Certifying the spin gap of a 12-site piece of the square lattice in the extended Hubbard model

The sites, with one orbital each, lie on a square grid:

 1   2
 3   4   5   6   7   8
 9  10          11  12

The 14 nearest-neighbour bonds are 1–2, 3–4–5–6–7–8, 9–10, 11–12, 1–3, 2–4, 3–9, 4–10, 7–11 and 8–12. The Hamiltonian is H = −t Σ hᵢⱼ + U Σ nᵢ↑nᵢ↓ + V Σ (nᵢ − 1)(nⱼ − 1), where hᵢⱼ = Σσ (c†ᵢσ cⱼσ + h.c.) hops along a bond. Here t = 1, U = 1 and V = 0.5 on the bonds, so energies are in units of t.

For eight electrons in this finite lattice model, E(S) is the lowest energy with total spin S. Which spin lies lowest, and by how much?

Bounds are rounded outwards (lower ones down, upper ones up). Gaps and percentages come from the rounded numbers.

The one-electron levels are ±2.556, ±2.164, ±1.236, ±1, ±0.507 and 0 (twice), so eight free electrons close a shell below a gap of 0.493. Site by site, the frontier orbitals are (0.50, 0.50, 0, 0, 0, 0, 0, 0, −0.50, −0.50, 0, 0) at −1 and (0.31, −0.22, 0.38, −0.42, −0.14, 0.35, 0.32, −0.09, 0.31, −0.22, −0.09, −0.37) at −0.507. The table has the first four of the five possible spins.

S | multiplets | free electrons | E(S) ≤ (Lanczos vector)
0 | 70,785 | −13.91 | −12.790
1 | 113,256 | −13.42 | −12.516
2 | 51,480 | −12.18 | −11.497
3 | 9,009 | −10.02 | −9.483

The trial states suggest Δ = E(1) − E(0) ≈ 0.274, but a positive lower bound on Δ needs a lower bound on E(1) above −12.790. We minimize ⟨H⟩ over moments for which ⟨A†B⟩ is a positive semidefinite matrix, and verify the dual solution in interval arithmetic. The sector enters as ⟨A†Z⟩ = 0 for Z = Σnᵢ − 8 and the total Sᶻ − S and S⁺, which annihilate a multiplet's top state. Moments are averaged over the four permutations of the sites that preserve H. Rung 0 draws A and B from 1, cᵢσ, nᵢ, nᵢ↑nᵢ↓, cᵢ↑cᵢ↓ and the spins Sᵢ, and each later rung adds a family, all together with adjoints, spin-rotated images and i ↔ j.

rung | added | moments | seconds | E(0) ≥ | E(1) ≥ | Δ ≥ | Δ ≤
0 | – | 295 and 538 | 0.4 | −15.280 | −14.801 | −2.011 | 2.764
1 | nᵢ↓cᵢ↑ on the 12 sites | 412 and 772 | 0.6 | −14.857 | −14.480 | −1.690 | 2.341
2 | c†ᵢσ cⱼσ′ and cᵢσ cⱼσ′ on the 14 bonds | 915 and 2112 | 5.8 | −13.320 | −12.981 | −0.191 | 0.804
3 | Sᶻᵢcⱼ↑ + S⁻ᵢcⱼ↓ on the 14 bonds | 1326 and 2934 | 10 | −13.246 | −12.905 | −0.115 | 0.730
4 | nᵢcⱼ↑ on the 14 bonds | 1984 and 4279 | 34 | −12.942 | −12.646 | 0.144 | 0.426

Rung 4 is the first to prove Δ > 0, and the last bracket is 103% as wide as the expected gap. For the other spins, rung 2 without the condition on S⁺ gives E(S) ≥ −11.883 for all S ≥ 2. So the ground state is a singlet, and these bounds put every other spin at least 0.144 higher. The differences of each rung's two lower bounds, 0.377, 0.339, 0.341 and 0.296 from rung 1 on, are only estimates. At rung 2, a rotation-invariant mixture with only ⟨S²⟩ ≥ 2 has 915 moments and gives E(1) ≥ −13.308, a loss of 0.327. Keeping Sᶻ = 1 but dropping the condition on S⁺ gives −12.984, a loss of 0.003.

Some uncertified moments at rung 4, beside the symmetry-averaged trial states', are:

moment | S = 0, optimum | S = 0, trial | S = 1, optimum | S = 1, trial
⟨Sᶻ₁⟩ | 0.000 | 0.000 | 0.173 | 0.193
⟨Sᶻ₂⟩ | 0.000 | 0.000 | 0.135 | 0.141
⟨Sᶻ₃⟩ | 0.000 | 0.000 | 0.055 | 0.054
⟨Sᶻ₄⟩ | 0.000 | 0.000 | 0.078 | 0.093
⟨Sᶻ₅⟩ | 0.000 | 0.000 | 0.014 | −0.016
⟨Sᶻ₆⟩ | 0.000 | 0.000 | 0.064 | 0.051
⟨Sᶻ₇⟩ | 0.000 | 0.000 | 0.058 | 0.060
⟨Sᶻ₈⟩ | 0.000 | 0.000 | 0.009 | 0.0003
⟨h₁₂⟩ | 1.246 | 1.423 | 0.853 | 0.813
⟨h₁₃⟩ | 0.864 | 0.785 | 1.018 | 1.042
⟨h₂₄⟩ | 0.758 | 0.698 | 0.871 | 0.888
⟨h₃₄⟩ | 0.773 | 0.877 | 0.524 | 0.491
⟨h₄₅⟩ | 0.975 | 0.928 | 1.050 | 1.059
⟨h₅₆⟩ | 1.257 | 1.332 | 1.149 | 1.197
⟨h₆₇⟩ | 1.019 | 0.969 | 1.139 | 1.176
⟨h₇₈⟩ | 0.884 | 0.897 | 0.852 | 0.833
electrons per orbital at −1.236 | 1.926 | 1.965 | 1.868 | 1.960
electrons per orbital at −1.000 | 1.708 | 1.972 | 1.046 | 0.994
electrons per orbital at −0.507 | 0.298 | 0.032 | 0.925 | 0.991
electrons per orbital at 0.000 | 0.027 | 0.013 | 0.063 | 0.017

For other values of V the first rungs give these lower bounds on Δ.

V | E(0) ≤ | E(1) ≤ | difference | rung 1 | rung 2
0 | −12.694 | −12.296 | 0.398 | 0.205 | 0.235
0.125 | −12.698 | −12.322 | 0.376 | −0.207 | 0.173
0.25 | −12.714 | −12.365 | 0.349 | −0.654 | 0.073
1 | −13.214 | −13.197 | 0.017 | −4.323 | −1.074